A two-dimensional acceptor with heavy–light hole mixing

In effective atomic units H = ½p² + 0.1[(p_x² − p_y²)σ_x + 2p_xp_yσ_y] − 0.1σ_z − 1/r, with Pauli matrices σ for the two hole subbands. Enclose E, the second level with F_z = L_z + σ_z = 1, in the 2D continuum.

Bounds are rounded outwards (lower ones down, upper ones up), and each ε up to which W ≥ 0 is proved is rounded down. Gaps and percentages come from the printed numbers.

The bands' inverse masses are 0.8 and 1.2. At p = 0 the states σ_z = 1, −1 have energies −0.1 and 0.1, so the lowest edge is E₀ = −0.1. The kinetic energy is ½p·Gp for a 4×4 matrix G, whose symmetric choice has eigenvalues 0.6, 1 (×2) and 1.4. The momenta commute, so 0.2iε_abσ_z can be added to G_ab for free, which makes them 0.8 (×3) and 1.6.

The kinetic energy is at least 0.4p², and the sector's second Coulomb level has n = 3/2, so E ≥ −1/(2·0.8·1.5²) − 0.1 ≥ −0.3778.

To prove E ≥ ε, show that H − ε has at most one negative eigenvalue. For a share t of the kinetic energy, write H − ε = [t(p² + λ²)/2 − 1/r] + W. The bracket is diagonal in the Sturmians, which are Coulomb functions with the common exponent λ and ⟨1/r⟩ = 1. Its entries are tλn − 1, with n = radial nodes + |m| + ½, so only the first few are negative. W is a sum of squares ‖Xψ‖². Projecting each Xψ on a few Sturmians can only lower it, and leaves a finite matrix (Bazley–Fox).

Take t = 0.79, λ = 0.79 and ε = −0.3466, so that W = ½p·(G − 0.79)p + diag(0.0000805, 0.2000805). Drop the last term, which is positive. Let c₁ to c₁₀ be ψ's coefficients on (n, m, spin) = (1/2, 0, ↑), (3/2, 0, ↑), (5/2, 0, ↑), (5/2, 2, ↓), (7/2, 0, ↑), (7/2, 2, ↓), (9/2, 0, ↑), (9/2, 2, ↓), (11/2, 0, ↑), (11/2, 2, ↓). The bracket is nonnegative on all others, and on these it gives
  −0.68795c₁² − 0.06385c₂² + 0.56025c₃² + 0.56025c₄² + 1.18435c₅² + 1.18435c₆² + 1.80845c₇² + 1.80845c₈² + 2.43255c₉² + 2.43255c₁₀².
Projected on n ≤ 9/2, the term in p·(G − t)p adds
  0.03871(c₁ + (6/7)c₂ − (5/14)c₃ − 2.083c₄ − (1/2)c₅ − (5√30/21)c₆ − (9/14)c₇ − (15√10/49)c₈ − (5/14)c₉ − 0.4929c₁₀)²
  + 0.07110(c₂ + (3/4)c₃ + (5√6/42)c₄ − (7/12)c₅ − (5√30/18)c₆ − (3/4)c₇ − (5√10/14)c₈ − (5/12)c₉ − 0.5751c₁₀)²
  + 0.09332(c₃ + (10√6/63)c₄ + (5/9)c₅ + 0.2898c₆ − c₇ − (10√10/21)c₈ − (5/9)c₉ − 0.7667c₁₀)²
  + 0.01910(c₄ + 0.4224c₆ − 0.06435c₈ − 0.03277c₁₀)²
  + 0.09217(c₅ + (2√30/21)c₆ − c₉ − (2√210/21)c₁₀)²
  + 0.02185(c₆ + 0.4589c₈ − 0.07756c₁₀)²
  + 0.02145(c₈ + (√21/7)c₁₀)²
  + 0.01147(c₁₀)².
The sum has the diagonal −0.649, 0.0357, 0.699, 0.767, 1.34, 1.47, 1.96, 2.17, 2.57, 2.72. Eliminating c₁₀ down to c₁ gives the pivots 2.72, 2.56, 2.16, 1.93, 1.46, 1.31, 0.760, 0.664, 0.0080, −0.719. With only one negative pivot, E ≥ −0.3466.

Now every square is projected on n ≤ N + 1. The upper bound is Rayleigh–Ritz's on n ≤ N, with its own λ, and both are checked in interval arithmetic.
N | functions | λ | t | lower | upper | gap/binding | seconds, given λ
3/2 | 2 | 0.8 | 0.79 | −0.354 | −0.322 | 0.14 | 0.05
5/2 | 4 | 0.75 | 0.79 | −0.347 | −0.3235 | 0.10 | 0.08
9/2 | 8 | 0.75 | 0.79 | −0.3388 | −0.3307 | 0.035 | 0.07
13/2 | 12 | 0.75 | 0.79 | −0.3360 | −0.33169 | 0.019 | 0.08
19/2 | 18 | 0.75 | 0.79 | −0.3342 | −0.33200 | 0.0095 | 0.08
27/2 | 26 | 0.75 | 0.79 | −0.3333 | −0.33209 | 0.0052 | 0.09
39/2 | 38 | 0.75 | 0.79 | −0.33270 | −0.332115 | 0.0025 | 0.1
55/2 | 54 | 0.75 | 0.79 | −0.33243 | −0.332122 | 0.0013 | 0.1
79/2 | 78 | 0.75 | 0.79 | −0.33228 | −0.332125 | 6.7e-4 | 0.1
111/2 | 110 | 0.75 | 0.79 | −0.332205 | −0.332126 | 3.4e-4 | 0.2
159/2 | 158 | 0.75 | 0.79 | −0.332166 | −0.332126 | 1.7e-4 | 0.3
The binding energy obeys 0.232126 ≤ E₀ − E ≤ 0.232166, and relative gaps use its lower end. The earlier lower bounds fall short of the best upper one by 20% (heaviest mass) and 6.2% (the worked projection).

At N = 159/2 and λ = 0.75, a small t leaves more Sturmians with tλn < 1, and a large t makes W ≥ 0 fail sooner:
t | 1/(tλ) | W ≥ 0 is proved up to ε = | lower
0.08 | 16.7 | −0.1225 | −0.3355
0.2 | 6.67 | −0.1563 | −0.33293
0.4 | 3.33 | −0.2125 | −0.33240
0.79 | 1.69 | −0.3222 | −0.332166

The best Ritz function's moments (uncertified) are ⟨1/r⟩ ≈ 0.467, ⟨r⟩ ≈ 3.34, ⟨p²⟩ ≈ 0.508 and ⟨σ_z⟩ ≈ 0.986. The weights of abs(m) = 0 and 2 are 0.9931 and 0.0069.

Other levels, bounded the same way:
sector | level | lower | upper | level − E ≥ | ≤
F_z = 0 | 1 | −0.33820 | −0.33819 | −0.00608 | −0.00602
F_z = 2 | 1 | −0.32854 | −0.32851 | 0.00358 | 0.00366
F_z = −1 | 1 | −1.96912 | −1.96897 | −1.63700 | −1.63680
F_z = 1 | 1 | −2.16488 | −2.16472 | −1.83276 | −1.83255

Varying the coefficient of −σ_z:
coefficient of −σ_z | E₀ | binding at least | at most
0 | 0 | 0.23393 | 0.23399
0.05 | −0.05 | 0.23290 | 0.23296
0.1 | −0.1 | 0.23212 | 0.23217
0.2 | −0.2 | 0.23099 | 0.23105
0.4 | −0.4 | 0.22954 | 0.22961